Frustrating spins 1/2 on a triangulated polyhedron with 10 vertices

All 10 sites have spin s = 1/2. H = Σ J Sᵢ·Sⱼ over 24 bonds:
J = 1 on 1–2, 1–3, 1–4, 2–5, 2–9, 3–8, 3–9, 4–5, 4–8, 5–6, 5–7, 6–9, 7–8, 8–10, 9–10
J = x on 2–3, 2–4, 3–4, 5–8, 5–9, 6–7, 6–10, 7–10, 8–9
As x rises from 0, bound the first point x* at which the ground state's total spin changes.

Bounds are rounded outwards (lower ones down, upper ones up), and the intercepts and slopes of the states' lines are rounded up. Percentages come from the printed bounds.

Write H = A + xB. For x ≤ 0, Lieb–Mattis applies to the sublattices {1,5,8,9} and {2,3,4,6,7,10}, of spins 4×1/2 = 2 and 6×1/2 = 3, so S = 1. Let E be the lowest energy with S = 1, and F that of the other 5 sectors. Certified diagonalization (<0.1 s) gives, at x = 0:
S | multiplets | energy ≥ | slope ⟨B⟩ ≤
0 | 42 | −4.612 | 0.441
1 | 90 | −5.518 | 1.972
2 | 75 | −4.216 | 1.998
3 | 35 | −2.209 | 2.055
4 | 9 | 0.525 | 2.251
The one sector left out has energy ≥ 3.749.

Split B into solvable pieces, with S(…) summing spins:
  0.5 S(2,3,4)² ≥ 0.5×(1/2)×(3/2) = 0.375
  0.5 S(5,8,9)² ≥ 0.5×(1/2)×(3/2) = 0.375
  0.5 S(6,7,10)² ≥ 0.5×(1/2)×(3/2) = 0.375
Subtract the squares' s(s+1) terms, 4.5×0.75 = 3.375. So B ≥ 0.375 + 0.375 + 0.375 − 3.375 = −2.25. By Weyl, F ≥ −4.612 − 2.25x while E's state at x = 0 gives E ≤ −5.517 + 1.972x, so x* ≥ 0.905/4.222 ≥ 0.214.

E and F are concave, so they lie above their chords and below their states' lines ⟨A⟩ + x⟨B⟩. The spin holds while one of E's lines is under F's chords, and has changed once one of F's lines is under E's chords. A coarse scan first finds the spin changed at x = 1, so start there.
x = 1: E ≥ −4.37 with line −2.483 − 1.885x, and F ≥ −4.969 (S = 0) with line −3.241 − 1.726x.
  −5.517 + 1.972x minus F's chord is −0.905 at 0 and 1.424 at 1, so x* ≥ 1×0.905/2.329 ≥ 0.38.
  −3.241 − 1.726x minus E's chord is 2.277 at 0 and −0.597 at 1, so x* ≤ 1×2.277/2.874 ≤ 0.80.
x = 0.5: E ≥ −4.615 with line −5.389 + 1.55x, and F ≥ −4.496 (S = 0) with line −4.436 − 0.119x.
  [0, 0.5] is safe: at worst, at 0.5, −4.614 < −4.496.
  −5.389 + 1.55x minus F's chord is −0.118 at 0.5 and 1.13 at 1, so x* ≥ 0.5 + 0.5×0.118/1.248 ≥ 0.54.
  −4.436 − 0.119x minus E's chord is 0.1195 at 0.5 and −0.185 at 1, so x* ≤ 0.5 + 0.5×0.1195/0.3045 ≤ 0.70.
x = 0.8: E ≥ −4.252 with line −4.845 + 0.744x, and F ≥ −4.674 (S = 0) with line −3.75 − 1.153x.
  −5.389 + 1.55x minus F's chord is −0.118 at 0.5 and 0.525 at 0.8, so x* ≥ 0.5 + 0.3×0.118/0.643 ≥ 0.555.
  −4.436 − 0.119x minus E's chord is 0.1195 at 0.5 and −0.2792 at 0.8, so x* ≤ 0.5 + 0.3×0.1195/0.3987 ≤ 0.590.
x = 0.57: E ≥ −4.511 with line −5.323 + 1.427x, and F ≥ −4.511 (S = 0) with line −4.337 − 0.303x.
  −5.323 + 1.427x minus F's chord is −0.1135 at 0.5 and 0.00139 at 0.57, so x* ≥ 0.5 + 0.07×0.1135/0.11489 ≥ 0.5691.
  −4.337 − 0.303x minus E's chord is 0.00129 at 0.57 and −0.3274 at 0.8, so x* ≤ 0.57 + 0.23×0.00129/0.32869 ≤ 0.5710.
x = 0.5696: E ≥ −4.5111 with line −5.3237 + 1.4269x, and F ≥ −4.5103 (S = 0) with line −4.3379 − 0.3024x.
  [0.5, 0.5696] is safe: at worst, at 0.5696, −4.5109 < −4.5103.
  −5.3237 + 1.4269x minus F's chord is −0.00063776 at 0.5696 and 0.000633 at 0.57, so x* ≥ 0.5696 + 0.0004×0.00063776/0.00127076 ≥ 0.5698.
  −4.3379 − 0.3024x minus E's chord is 0.000732 at 0.57 and −0.32782 at 0.8, so x* ≤ 0.57 + 0.23×0.000732/0.328552 ≤ 0.5706.

So 0.5698 ≤ x* ≤ 0.5706. The width is 0.14% of the lower end, and Weyl's bound reached 38% of that end. To first order in x, S = 0 would cross at (−4.612 + 5.518)/(1.972 − 0.441) ≈ 0.592. Classical spins start to cant near 0.489. Further diagonalization finds a ground state with S = 0 at x = 0.572, 1, 1.5, 2, 3, 5 and 10.